An off-centre donor in a parabolic well

The confinement has ω_z = 0.1. In effective atomic units and without spin, H = ½p² + 0.005(z − 0.5)² − 1/r. Enclose E, the lowest level with L_z = m = 0, in the 3D continuum.

Bounds, including intermediate ones, are rounded outwards (lower ones down, upper ones up), and each ε up to which W ≥ 0 is proved is rounded down. Gaps and percentages come from the printed numbers.

Expanded, H = H₀ − 1/r with H₀ = ½p² + 0.005z² − 0.005z + 0.00125. Its spectrum in the sector starts at E₀ = 0.5·0.1 = 0.05.

Dropping the harmonic terms leaves the Coulomb level n = 1, so E ≥ −1/2. Giving 0.4985p² to the attraction puts its level n = 1 at −0.5/0.997. Then H₀ − 0.4985p² starts at 0.05·√0.003 ≥ 0.0027. Together, E ≥ −0.4989. From above, the trial function e^(−λr) with nℓ = 1s has ⟨H⟩ = 0.5λ² − λ + 0.00125 + 0.005/λ², and λ = 1 gives E ≤ −0.4937.

To prove E ≥ ε, show that H − ε has no negative eigenvalue. For a share t of the kinetic energy, write H − ε = [t(p² + λ²)/2 − 1/r] + W. The bracket is diagonal in the Sturmians, which are Coulomb functions with the common exponent λ and ⟨1/r⟩ = 1. Its entries are tλn − 1, with n = radial nodes + ℓ + 1, so only the first few are negative. If W ≥ 0, then W ≥ WP(PWP)⁻¹PW for any projector P (Aronszajn), and with P on a few Sturmians that leaves a finite matrix. For one function φ, with w = ⟨s, Wφ⟩ on each Sturmian s, the determinant changes sign, so that one negative eigenvalue is lifted, if ⟨φ, Wφ⟩ + Σw²/(tλn − 1) < 0. Sturmians left out of a table have w = 0.

Take t = 0.994, λ = 1 and ε = −0.494. Then H₀ − 0.497p² starts at 0.05·√0.006 ≥ 0.0038729. That is at least ε + tλ²/2 = 0.003, so W ≥ 0. For the single Sturmian φ with nℓ = 1s,
  Wφ = [0.006/r − 0.00475 + 0.005z² − 0.005z]φ.
The table has each operator's element between s and φ at λ = 1. By scaling, w is their sum with the weights −0.00475, 0.005 and −0.005, plus 0.006 for s = φ.
s (nℓ) | overlap | z² | z | w | tλn − 1 | w²/(tλn − 1)
1s | 1 | 1 | 0 | 0.006250 | −0.006 | −0.006510
2s | −√2/2 | −3√2/2 | 0 | −0.007248 | 0.988 | 5.3e-5
2p | 0 | 0 | √2 | −0.007071 | 0.988 | 5.1e-5
3s | 0 | √3 | 0 | 0.008660 | 1.982 | 3.8e-5
3p | 0 | 0 | −√2/2 | 0.003536 | 1.982 | 6.3e-6
3d | 0 | √6 | 0 | 0.01225 | 1.982 | 7.571e-5
4s | 0 | −1/2 | 0 | −0.002500 | 2.976 | 2.1e-6
4d | 0 | −1 | 0 | −0.005000 | 2.976 | 8.4e-6
The last column and ⟨φ, Wφ⟩ = 0.006250 add up to −2.5e-5 < 0. That lifts the bracket's only negative entry, so E ≥ −0.494.

Now P takes all Sturmians with n ≤ N. The upper bound is Rayleigh–Ritz's in the same shells, with its own λ, and both are checked in interval arithmetic.
N | functions | λ | t | lower | upper | gap/binding | seconds, given λ
1 | 1 | 1 | 0.994 | −0.493976 | −0.49375 | 4.2e-4 | 0.02
2 | 3 | 1 | 0.994 | −0.4939590 | −0.493876 | 1.5e-4 | 0.02
3 | 6 | 1 | 0.994 | −0.49395266 | −0.4939507 | 3.6e-6 | 0.02
5 | 15 | 1 | 0.994 | −0.493952536 | −0.493952518 | 3.3e-8 | 0.03
The binding energy obeys 0.543952518 ≤ E₀ − E ≤ 0.543952536, and relative gaps use its lower end. The earlier lower bounds fall short of the best upper one by 1.1% (free atom), 0.91% (shared kinetic energy) and 0.0087% (one-function projection). For a host like CdTe (mass 0.1, permittivity 10) the energy unit is 27.2 meV, so this level lies about 14.8 meV below E₀.

Perturbation theory from −1/2 adds 0.00625 at first order, and −8.958e-5 (ℓ = 0), −5.625e-5 (ℓ = 1) and −8.333e-5 (ℓ = 2) at second order. Its total, −0.4939792, is below the best lower bound by 0.0049% of the binding energy.

At N = 2 and λ = 1, a small t leaves more Sturmians with tλn < 1, and a large t makes W ≥ 0 fail sooner:
t | 1/(tλ) | W ≥ 0 is proved up to ε = | lower
0.1 | 10.0 | −0.0026 | none found
0.2 | 5.00 | −0.0553 | none found
0.5 | 2.00 | −0.2147 | −0.49432
0.994 | 1.01 | −0.4932 | −0.4939590
0.996 | 1.00 | −0.494838 | −0.494838

The best Ritz function's moments (uncertified), with the first trial's in brackets, are ⟨1/r⟩ ≈ 1.01 (1.00), ⟨x² + y²⟩ ≈ 1.97 (2.00), ⟨z²⟩ ≈ 0.943 (1.00) and ⟨z⟩ ≈ 0.0196 (0). The weights of ℓ = 0 and 1 are 0.9998 and 1.1e-4.

Varying the offset, which leaves E₀ the same:
offset | binding at least | at most
0.05 | 0.54514 | 0.54515
0.3 | 0.54471 | 0.54473
0.5 | 0.54395 | 0.54396
0.65 | 0.54312 | 0.54313

The sector's lowest level of H + gz is concave in g, and its slope is the mean ⟨z⟩. So the chords between lower bounds at ±g and E ≤ −0.493952518 enclose that mean.
g | lower at g | lower at −g | mean ≥ | ≤
0.002 | −0.493921147 | −0.493999647 | 0.0156 | 0.0236
0.0001 | −0.493950593 | −0.493954518 | 0.01925 | 0.02000
0.00002 | −0.493952144 | −0.493952929 | 0.0187 | 0.0206